Raising a lower bound with many small moment matrices: 5 electrons in 4 orbitals of the cyanomethyl radical with its C2–N bond stretched to 2.25 Å

The cyanomethyl radical (C₂H₂N, SMILES [CH2]C#N, with its heavy atoms numbered from the left), with its C2–N bond stretched from 1.16 to 2.25 Å. It lies in the yz plane. Bond lengths in Å: C1–C2 1.35. We keep 5 electrons in 4 atom-centred combinations of ROHF/def2-SVP orbitals of the doublet, and freeze the other 16. They are 1 = px(C1), 2 = px(C2), 3 = py(N), 4 = px(N).

Let a_p and b_p remove an up and a down electron from orbital p, and E_pq = a_p†a_q + b_p†b_q. Then H = Σ h_pq E_pq + ½ Σ (pq|rs) (E_pq E_rs − δ_qr E_ps) is defined by these rounded integrals, with h_pq = h_qp and (pq|rs) = (qp|rs) = (rs|pq). Any others are set to zero. That can drop small repulsion integrals. With that and the rounding, this H is only a model of the active space. Energies are in millihartree.
h11 = −1176, h22 = −1396, h33 = −2010, h44 = −2038, h12 = −132, h14 = 3, h24 = −16
(11|11) = 601, (11|22) = 331, (11|33) = 145, (11|44) = 143, (22|22) = 615, (22|33) = 224, (22|44) = 222, (33|33) = 662, (33|44) = 613, (44|44) = 702
(12|12) = 6, (34|34) = 34
(11|12) = −12, (11|24) = −3, (22|12) = −11, (22|24) = −6, (33|12) = −4, (33|14) = 2, (33|24) = −3, (44|12) = −4, (44|14) = 2, (44|24) = −4

E₀ is the lowest energy of this finite-basis H for 5 electrons with total spin 1/2. ⟨H⟩ is linear in the moments γ_pq = ⟨E_pq⟩ and Γ(pq|rs) = ⟨E_pq E_rs⟩ − δ_qr γ_ps, the spin-free one- and two-electron reduced density matrices (RDMs). As H is real, we can take the state to be real, with γ_pq = γ_qp and Γ(pq|rs) = Γ(rs|pq) = Γ(qp|sr). Minimizing ⟨H⟩ over all values of the moments that meet a chosen set of necessary conditions is a semidefinite program, and gives a lower bound (the variational 2-RDM method, or bootstrap).

Our operators are the excitations E_pq, the triplet excitations M_pq = √6 b_p†a_q, the singlet pairs S_pq = b_q a_p + b_p a_q, the triplet pairs T_pq = √6 a_q a_p, the hole pairs S† and T†, and c_p = √2 a_p and c†. The square roots only clear fractions. Averaging a state over all directions of its spin leaves γ and Γ unchanged, so we always do so, for trial states too. Then γ and Γ determine the averages of our operators' products. Normal ordering gives
⟨E_pq†E_rs⟩ = δ_pr γ_qs + Γ(qp|rs)
⟨M_pq†M_rs⟩ = 3δ_pr γ_qs − Γ(qp|rs) − 2Γ(qs|rp)
⟨S_pq†S_rs⟩ = Γ(pr|qs) + Γ(ps|qr)
⟨T_pq†T_rs⟩ = Γ(pr|qs) − Γ(ps|qr)
For holes, add 2δ_pq w_rs + 2δ_rs w_pq − δ_ps w_rq − δ_rq w_ps to each Γ(pq|rs), where w = δ − γ.

The N-representability conditions that we impose are:
- Sum rules, two for the number of electrons and one for the total spin: R = Σ γ_pp − 5, R_pq = Σ_r Γ(pq|rr) − 4γ_pq and V = Σ Γ(pq|qp) + 4 are zero.
- Box bounds: 0 ≤ γ_pp ≤ 2, 0 ≤ Γ(pp|qq) ≤ 4, and any other γ is within ±1 and Γ within ±2.
- ⟨A†A⟩ ≥ 0 for each single operator A above.
- The square O†O has ⟨O†O⟩ ≥ 0 for every real combination O of the operators in a chosen basis, so that their moment matrix ⟨A†B⟩ is positive semidefinite. It has a block for each type of operator, and the constant 1 counts as type E. Complete blocks give the P (S, T), Q (S†, T†) and G (E, M) conditions.

This H is small enough to diagonalize, so we do that first. To make a trial state, we take the main kets of the exact lowest state, and optimize and round their amplitudes. This trial state, which we don't normalize, gives an upper bound. In its kets, pq creates the singlet pair a_p†b_q† + a_q†b_p†, pp creates a_p†b_p†, and a lone p creates a_p†.
ψ = 50|12 33 4⟩ + 34|11 33 4⟩ + 31|22 33 4⟩ + 3|11 33 2⟩ − 3|22 33 1⟩ − 2|33 44 1⟩
Its energy is U ≈ −5539.902, and its correlation energy, counted from the determinant of its most occupied natural orbitals, is 29. The orbitals hold 1.03, 0.97, 2.00 and 1.00 electrons. By the gap we mean U minus the lower bound, and by a gain or loss a rise or fall of the lower bound. We also solve with complete blocks beforehand, and use that bound and E₀ to judge our progress and decide when to stop.

We start with these operators in the basis:
Complete blocks: E, S
The bound is then −5558.11.

Small matrices are cheaper than large ones, so instead of enlarging that basis we now choose small sets of operators of one type, and require each set's own moment matrix to be positive semidefinite. Sets may overlap. A step can start a new set, extend one, or merge two, and its cost is the number of new entries below the diagonal. At each step we look for moves that would rule out the current minimizer, and shortlist them by cheap estimates that use ψ. We try each candidate by solving again, and keep the one that gains most for its cost. Those that we show or work through are picked afterwards: the best of each sort of move, and a random sample of the others. Choices are made before rounding, and ties or very near ties are broken arbitrarily. Gains, losses and computed bounds follow from the rounded gaps, so a very small gain or loss shows as zero. Moments, matrix entries, weights and other diagnostics are each rounded from unrounded values, so they can disagree in the last digits, or show as zero when small. Numbers are computed in floating point unless they are called proved. Proved bounds are rounded outwards, and the windows between them come from the printed numbers, as do percentages. By the minimizer we mean the optimal moments, taken near their analytic centre if they aren't unique.

The dual solution is a certificate: it writes ⟨H⟩ as the bound plus nonnegative terms, such as weighted squares. A term's slack is its value in ψ, so the slacks add up to the gap and show where the bound, or ψ, falls short. In a tight certificate, an operator's square can therefore have a large weight only if the operator nearly annihilates ψ. A certificate's split into squares isn't unique, so squares that we quote in different places can come from different splits.

Step 1. The gap is 18.21. We try 18 candidates, and show 4.
Terms with most slack, taking at most one from each block: the square of E34 + 0.84 E43 + 0.15 E23 − 0.14 E32 + … with weight 20 has 14.4.
candidate | a violated O | ⟨O†O⟩ | in ψ | cost | gain
start {M11, M12} | M12 − 0.6 M11 | −0.076 | 0.0066 | 1 | 1.26
start {M11, M22} | M11 + M22 | −0.054 | 0.0092 | 1 | 0.87
start {S33†, S44†} | S33† + S44† | −1.9 | 0.01 | 1 | 14.20
start {T12†, T14†} | T12† + 0.1 T14† | −0.0080 | 0.0079 | 1 | 0.20
We start {S33†, S44†}.

Step 2. The gap is 4.01. We try 19 candidates, and show 8.
The minimizer has Γ(12|22) = 0.421 (0.435 in ψ; coefficient −22 in ⟨H⟩, counting every term with this moment), γ12 = 0.918 (0.912 in ψ; coefficient −264 in ⟨H⟩), γ11 = 1.034, γ22 = 0.966, Γ(11|22) = 0.712, Γ(12|21) = 0.71 and Γ(22|22) = 0.266. For O = M21 − 0.7 M22,
⟨O†O⟩ = [3γ11 − 2Γ(11|22) − Γ(12|21)] + 0.49[3γ22 − 3Γ(22|22)] − 1.4[3γ12 − 3Γ(12|22)] = 0.968 + 1.029 − 2.087 = −0.090, against 0.0082 in ψ.
candidate | a violated O | ⟨O†O⟩ | in ψ | cost | gain
add S24† to {S33†, S44†} | S44† + 0.2 S24† | −0.032 | 0.0024 | 2 | 0.29
start {M11, M12} | M12 − 0.6 M11 | −0.078 | 0.0066 | 1 | 1.42
start {M11, M12, M21} | M12 − 0.9 M11 − 0.5 M21 | −0.17 | 0.014 | 3 | 2.16
start {M11, M22} | M11 + M22 | −0.057 | 0.0092 | 1 | 0.96
start {M21, M22} | M21 − 0.7 M22 | −0.090 | 0.0082 | 1 | 1.59
start {S11†, S12†, S22†} | S12† + 0.8 S11† + 0.8 S22† | −0.15 | 0.004 | 3 | 1.53
start {S14†, S24†} | S14† + 0.6 S24† | −0.054 | 0.12 | 1 | 0.18
start {S24†, S44†} | S44† + 0.2 S24† | −0.032 | 0.0024 | 1 | 0.29
We start {M21, M22}.

Step 3. The gap is 2.417. We try 20 candidates, and show 6.
Terms with most slack: the square of E11 + 0.68 E22 + 0.13 E21 − 1.67 + … with weight 195 has 0.8; the square of M21 − 0.68 M22 with weight 29 has 0.21.
The minimizer has γ44 = 1.09 (1.00 in ψ) and Γ(24|42) = −0.19 (−0.48 in ψ; coefficient 0 in ⟨H⟩). For A = T12†, B = T24† and C = T14†,
⟨A†A⟩ = 6 − 3γ11 − 3γ22 + Γ(11|22) − Γ(12|21) = 0
⟨A†B⟩ = 3γ14 + Γ(12|24) − Γ(14|22) = 0.145, ⟨B†B⟩ = 6 − 3γ22 − 3γ44 + Γ(22|44) − Γ(24|42) = 1.08
⟨A†C⟩ = −3γ24 + Γ(11|24) − Γ(12|41) = −0.150, ⟨B†C⟩ = −3γ12 + Γ(12|44) − Γ(14|42) = −1.304, ⟨C†C⟩ = 6 − 3γ11 − 3γ44 + Γ(11|44) − Γ(14|41) = 1.55
So O = A − 0.7B − 0.5C has ⟨O†O⟩ = −0.049, against 0.16 in ψ.
candidate | a violated O | ⟨O†O⟩ | in ψ | cost | gain
add M11 to {M21, M22} | M22 − 0.7 M21 + 0.5 M11 | −0.012 | 0.012 | 2 | 0.156
add M44 to {M21, M22} | M21 − 0.7 M22 − 0.2 M44 | −0.10 | 0.13 | 2 | 1.011
start {S11†, S12†} | S11† + 0.6 S12† | −0.027 | 0.0008 | 1 | 0.271
start {S12†, S22†, S44†} | S44† + 0.8 S22† + 0.6 S12† | −0.11 | 0.024 | 3 | 0.008
start {T12†, T14†, T24†} | T12† − 0.7 T24† − 0.5 T14† | −0.049 | 0.16 | 3 | 0.417
start {T12†, T24†} | T12† − 0.1 T24† | −0.018 | 0.011 | 1 | 0.389
We add M44 to {M21, M22}.

Step 4. The gap is 1.406. We try 19 candidates, and show 5.
candidate | a violated O | ⟨O†O⟩ | in ψ | cost | gain
add M12 to {M21, M22, M44} | M12 + 0.6 M22 + 0.1 M44 | −0.045 | 0.031 | 3 | 0.723
add M14 to {M21, M22, M44} | M21 − 0.7 M22 − 0.1 M14 | −0.0095 | 0.0061 | 3 | 0.190
add M24 to {M21, M22, M44} | M21 − 0.7 M22 + 0.1 M24 | −0.011 | 0.0048 | 3 | 0.243
start {S23†, S34†} | S23† + S34† | −0.11 | 0 | 1 | 0.037
start {T12†, T24†} | T12† − 0.1 T24† | −0.020 | 0.011 | 1 | 0.263
We start {T12†, T24†}.

Step 5. The gap is 1.143. We try 18 candidates, and show 4.
Slack in each block or other part of the certificate, leaving out any that rounds to zero: single operators 0.05, E 0.49, M 0.38, S 0.05, S† 0.09, T† 0.08.
The off-diagonal moments that lower the minimizer's energy most, relative to ψ, are γ24 = 0.08 (0.05 in ψ; coefficient −32 in ⟨H⟩), Γ(24|44) = 0.07 (0.01 in ψ; coefficient −8 in ⟨H⟩) and Γ(11|24) = 0.10 (0.06 in ψ; coefficient −6 in ⟨H⟩).
candidate | a violated O | ⟨O†O⟩ | in ψ | cost | gain
add M12 to {M21, M22, M44} | M22 + 0.8 M12 − 0.7 M21 | −0.033 | 0.0045 | 3 | 0.527
start {M11, M12} | M12 − 0.6 M11 | −0.027 | 0.0066 | 1 | 0.124
start {S14†, S44†} | S44† − 0.4 S14† | −0.079 | 0.033 | 1 | 0.166
start {S23†, S34†} | S23† + S34† | −0.090 | 0 | 1 | 0.040
We add M12 to {M21, M22, M44}.

Step 6. The gap is 0.616. We try 21 candidates, and show 6.
Terms with most slack: the square of M22 − 0.93 M21 + 0.59 M12 + 0.04 M44 with weight 24 has 0.22; the square of E11 + 0.5 E22 − 0.17 E12 − 1.41 + … with weight 363 has 0.18.
The minimizer has Γ(12|22) = 0.431 (0.435 in ψ; coefficient −22 in ⟨H⟩) and γ24 = 0.072 (0.049 in ψ; coefficient −32 in ⟨H⟩). For A = M21, B = M22 and C = M24,
⟨A†A⟩ = 3γ11 − 2Γ(11|22) − Γ(12|21) = 0.9897
⟨A†B⟩ = 3γ12 − 3Γ(12|22) = 1.4388, ⟨B†B⟩ = 3γ22 − 3Γ(22|22) = 2.105
⟨A†C⟩ = 3γ14 − Γ(12|24) − 2Γ(14|22) = −0.068, ⟨B†C⟩ = 3γ24 − 3Γ(22|24) = 0.109, ⟨C†C⟩ = 3γ44 − 2Γ(22|44) − Γ(24|42) = 1.56
So O = A − 0.7B + 0.1C has ⟨O†O⟩ = −0.0064, against 0.0048 in ψ.
candidate | a violated O | ⟨O†O⟩ | in ψ | cost | gain
add M24 to {M12, M21, M22, M44} | M21 − 0.7 M22 + 0.1 M24 − 0.04 M44 | −0.012 | 0.010 | 4 | 0.133
add S24† to {S33†, S44†} | S44† + 0.1 S24† | −0.0075 | 0.0011 | 2 | 0.014
start {S13†, S23†} | S13† + S23† | −0.093 | 0 | 1 | 0.037
start {S23†, S34†} | S23† + S34† | −0.032 | 0 | 1 | 0.002
start {T12, T24} | T12 − 0.1 T24 | −0.0037 | 0.0017 | 1 | 0.030
start {T12†, T14†} | T12† + 0.05 T14† | −0.00076 | 0.0011 | 1 | 0.008
We start {S13†, S23†}.

We stop here, because the gap meets our target of 0.589. We did try 21 more candidates, which would have gained up to 0.117, but we leave them out. We end with 4 sets and 9 entries, for which the bound is −5540.481 and the gap is 0.579:
set | loss if removed
M12, M21, M22, M44 | 3.00
S33†, S44† | 14.46
S13†, S23† | 0.037
T12†, T24† | 0.072
Merging all the sets of each type would take 13 entries and leave a gap of 0.579.

Completing every block, which gives all of P, Q and G, would leave a gap of 0.268. Adding the T1 and T2 conditions as well, ⟨O†O + OO†⟩ ≥ 0 for every cubic O, would leave 0.223.

For a proof in whole numbers, we take the conditions that we chose, and leave out operators or split blocks wherever that loses little. We then search for whole numbers near their sum-of-squares certificate for 100⟨H⟩, by lattice reduction and simulated annealing, having found nothing good enough for 40⟨H⟩. Each Gram matrix Z below is given by its lower triangle. It is positive semidefinite, since in Gaussian elimination every pivot is positive, and so Σ Z_AB ⟨A†B⟩ ≥ 0.

1: 106422
E11: −59258 39010
E22: −55288 24705 34949
E12: 1630 −5056 3374 2896
E21: −1244 4410 −3139 −2592 2322
E44: 7845 −4293 −4230 41 −19 659
E24: 4381 −2415 −2249 68 −53 270 225
E42: −4588 2455 2495 2 −12 −350 −182 202
E14: −903 506 531 6 −9 −133 17 48 74
E41: 1726 −874 −984 −33 34 127 72 −77 −14 31
Pivots: 106422, 6014, 78, 0.51, 0.30, 0.15, 6.1, 0.52, 0.04, 0.17

E32: 67
E31: −50 47
Pivots: 67, 10

M22: 2641
M21: −2338 2155
M12: 1693 −1404 1191
M44: 83 −79 47 3
Pivots: 2641, 85, 0.36, 0.02

S22: 3051
S12: −1410 894
S11: −660 −52 669
S24: −273 152 21 28
S14: −28 −40 84 −4 13
S44: 91 −60 7 −10 3 6
Pivots: 3051, 242, 0.36, 0.82, 0.27, 1.8

S33†: 4245
S44†: 850 692
Pivots: 4245, 522

S13†: 71
S23†: 50 51
Pivots: 71, 16

T12†: 2048
T24†: −101 5
Pivots: 2048, 0.02

Single squares, with |O|² = O†O: 3518|S34†|²
Sum rules: −81704 R − 10240 R11 − 900 R12 + 400 R14 − 2320 R22 − 600 R24 + 24669 R33 + 33113 R44 − 59 V
Subtract the averages of all these from 100⟨H⟩. For example, these coefficients of 100⟨H⟩ split as follows:
γ12: −26400 = −15872 (E) − 14028 (M) − 100 (S†) + 3600 (sum rules)
Γ(11|12): −2400 = −1292 (E) − 208 (S) − 900 (sum rules)
Γ(12|12): 600 = −5184 (E) + 8424 (M) − 2640 (S)
Γ(12|21): 600 = 5218 (E) − 3346 (M) + 894 (S) − 2048 (T†) − 118 (sum rules)
Γ(12|22): −2200 = 470 (E) + 3870 (M) − 5640 (S) − 900 (sum rules)
Γ(12|33): −800 = 100 (S†) − 900 (sum rules)
Γ(12|44): −800 = 44 (E) + 64 (M) − 8 (S) − 900 (sum rules)
Γ(34|43): 3400 = 3518 (single squares) − 118 (sum rules)
The remainder is −554052 + Γ(11|11) + Γ(22|22), which by the box bounds is at least −554052.
So E₀ ≥ −554052/100. The computed bound was −5540.481, so this shorter proof gives up 0.039.

With the trial state, we have proved −5540.520 ≤ E₀ ≤ −5539.902, a window of 0.618, or 2.1% of ψ's correlation energy. Our earlier diagonalization gave E₀ ≈ −5540.125, so the lower bound is off by 0.395 and the upper by 0.223.